Bosons with pair hopping on the checkerboard lattice at filling 1

Each site of the infinite checkerboard lattice (a square lattice with both diagonals in every second square) holds any number of bosons, n = b†b. A site has 4 square bonds and 2 diagonal bonds.
H = −Σ_square K_ij − ½ Σ_diagonal K_ij + Σ u_i, with K_ij = b_i†b_j + (1/8)b_i†²b_j² + h.c. and u = (3/2)n(n − 1).
Bound e, the lowest energy per site at mean density ⟨n⟩ = 1.

Bounds and percentage ranges are rounded outwards (lower ends down, upper ends up). Gaps and other percentages come from the printed numbers.

Anderson's bound writes H as a sum of overlapping cluster Hamiltonians h, each at least its lowest level. A chemical potential handles the density: replacing u by v = u + 3.3n shifts e by 3.3. Each h conserves N = Σ n, so small N can be diagonalized (levels at or near the minimum are rounded down, to certified floors). For the tail of large N, h is bounded by a sum of one-site floors, since K_ij ≤ κ_i + κ_j with κ = (7/8)n + (1/8)n².
A square bond has h = −K₁₂ + 0.2(v₁ + v₂). On |1, 1⟩, |2, 0⟩ (symmetrized) it is [1.32, −2; −2, 1.67]. For N = 0…4 the lowest levels are 0, −0.34, −0.5127, −0.5122, −0.337. For whole n the floor is 0.175n² − 0.515n ≥ 0.3n − 0.93 on each end, so h ≥ 0.3N − 1.86, which is at least −0.36 from N = 5 on.
A diagonal bond has 1/2 times the h of a square bond.
So e ≥ −3.3 + 2 × (−0.5127) − 0.2564 ≥ −4.582.

For the star of bonds around a site, let h be 0.54u + 1.7n at the centre, plus the mean of 0.37u + 1.49n − 2K over its 4 square neighbours, plus the mean of 0.09u + 0.39n − 0.5K over its 2 diagonal neighbours. For N = 0…10 the lowest levels are 0, −0.235, −0.414, −0.547, −0.642, −0.704, −0.7338, −0.7345, −0.707, −0.651, −0.569, and none is below −0.461 from there to N = 17. For whole n the floor is 0.4975n² − 1.2975n ≥ 0.2n − 1.005 on the centre, 0.07625n² − 0.20375n ≥ 0.2n − 0.525 on each of 4 tips and 0.03625n² − 0.09125n ≥ 0.2n − 0.585 on each of 2 tips, so h ≥ 0.2N − 4.275, which is at least −0.675 from N = 18 on. The stars add up to H with u replaced by u + 3.58n, so e ≥ −3.58 − 0.7345 ≥ −4.315.

Trial states bound e from above. The best Gutzwiller product of one-site states that was found has probabilities P(0), P(1), … ≈ 0.325, 0.420, 0.196, 0.050, 0.008, 0.001, <0.001, … with |⟨b⟩| = 0.99. From its unrounded amplitudes, on-site energy 1.222 and hopping −5.435 give e ≤ −4.213. Products of clusters of 2 sites, holding 1/4 of the square bonds, give −4.215. Those of 3 sites, holding 1/3 of the square bonds and 1/3 of the diagonal bonds, give −4.217. Those of 4 sites, holding 1/2 of the square bonds and 1/2 of the diagonal bonds, give −4.220.

In the table, a cluster's bonds first have equal weights within a class, each with its share of its ends. Then each u, n and bond gets its own weight. The chemical potential is optimized for every entry. Sectors up to the listed N (lower for a row's smaller clusters) are certified one by one, on symmetric states, which hold the lowest level by Perron–Frobenius. A star's rim is the bonds among its tips. A 4-clique is four mutually bonded sites. Gaps from the reweighted bounds to −4.220 are relative to T = 5.42, the size of the hopping energy in the cluster product.
clusters | sites | N ≤ | states in the largest sector | e ≥ (equal) | e ≥ (reweighted) | gap | seconds
bonds | 2, 2 | 24 | 13 | −4.582 | −4.582 | 6.7% | 0.1
triangles | 3 | 8 | 25 | −4.454 | −4.454 | 4.3% | 0.05
4-rings + diagonal bonds | 4, 2 | 10 | 47 | −4.433 | −4.407 | 3.5% | 0.06
4-cliques | 4 | 10 | 47 | −4.392 | −4.392 | 3.2% | 0.03
stars | 7 | 17 | 5104 | −4.316 | −4.315 | 1.8% | 1
stars with their rims | 7 | 17 | 16597 | −4.324 | −4.315 | 1.8% | 4

Once averaged over the lattice's symmetries, a state has the same ⟨n⟩, ⟨u⟩ and ⟨K⟩ throughout each class, and reweighting exploits that. The optimum of the equally weighted stars with their rims has these uncertified averages:
part | averages | its best share of the class's u or K
α: 1 site of degree 6 | ⟨n⟩ = 1.00, ⟨u⟩ = 1.088 | 0.52
β: 4 sites of degree 3 | ⟨n⟩ = 1.00, ⟨u⟩ = 1.047 | 0.37
γ: 2 sites of degree 3 | ⟨n⟩ = 1.00, ⟨u⟩ = 1.043 | 0.11
4 square bonds α–β | ⟨K⟩ = 2.15 | 0.95
2 diagonal bonds α–γ | ⟨K⟩ = 2.14 | 1.00
2 diagonal bonds β–β | ⟨K⟩ = 2.15 | <0.01
4 square bonds β–γ | ⟨K⟩ = 2.16 | 0.05
After reweighting, ⟨u⟩ = 1.080 on sites, ⟨K⟩ = 2.16 on square bonds and ⟨K⟩ = 2.15 to 2.16 on diagonal bonds. Leaving the weights of n, of u or of the bonds unoptimized gives −4.321, −4.324 or −4.323. With all weights free, also making equivalent sites agree on every P(n) up to n = 4 adds nothing visible. At the reweighted optimum (−4.315) the 7-site cluster has N = 7, and P(n) ≈ 0.303, 0.446, 0.204, 0.042, 0.005, <0.001, … on a site of degree 6, against 0.322, 0.423, 0.197, 0.049, 0.008, 0.001, <0.001, … in the cluster product. Thus −4.315 ≤ e ≤ −4.220, and the Gutzwiller bound is too high by 0.12% to 1.9% of T.

With the hopping scaled by s, using reweighted stars:
s | e ≥ | Gutzwiller e ≤ | its largest |⟨b⟩|
1/4 | −0.498 | −0.407 | 0.88
1/2 | −1.680 | −1.572 | 0.97
3/4 | −2.978 | −2.868 | 0.99
5/4 | −5.671 | −5.581 | 1.00
As e is concave in s, the true hopping energy at s = 1 is at least (−5.671 + 4.22)/0.25 = −5.804 and at most (−4.22 + 1.68)/0.5 = −5.08.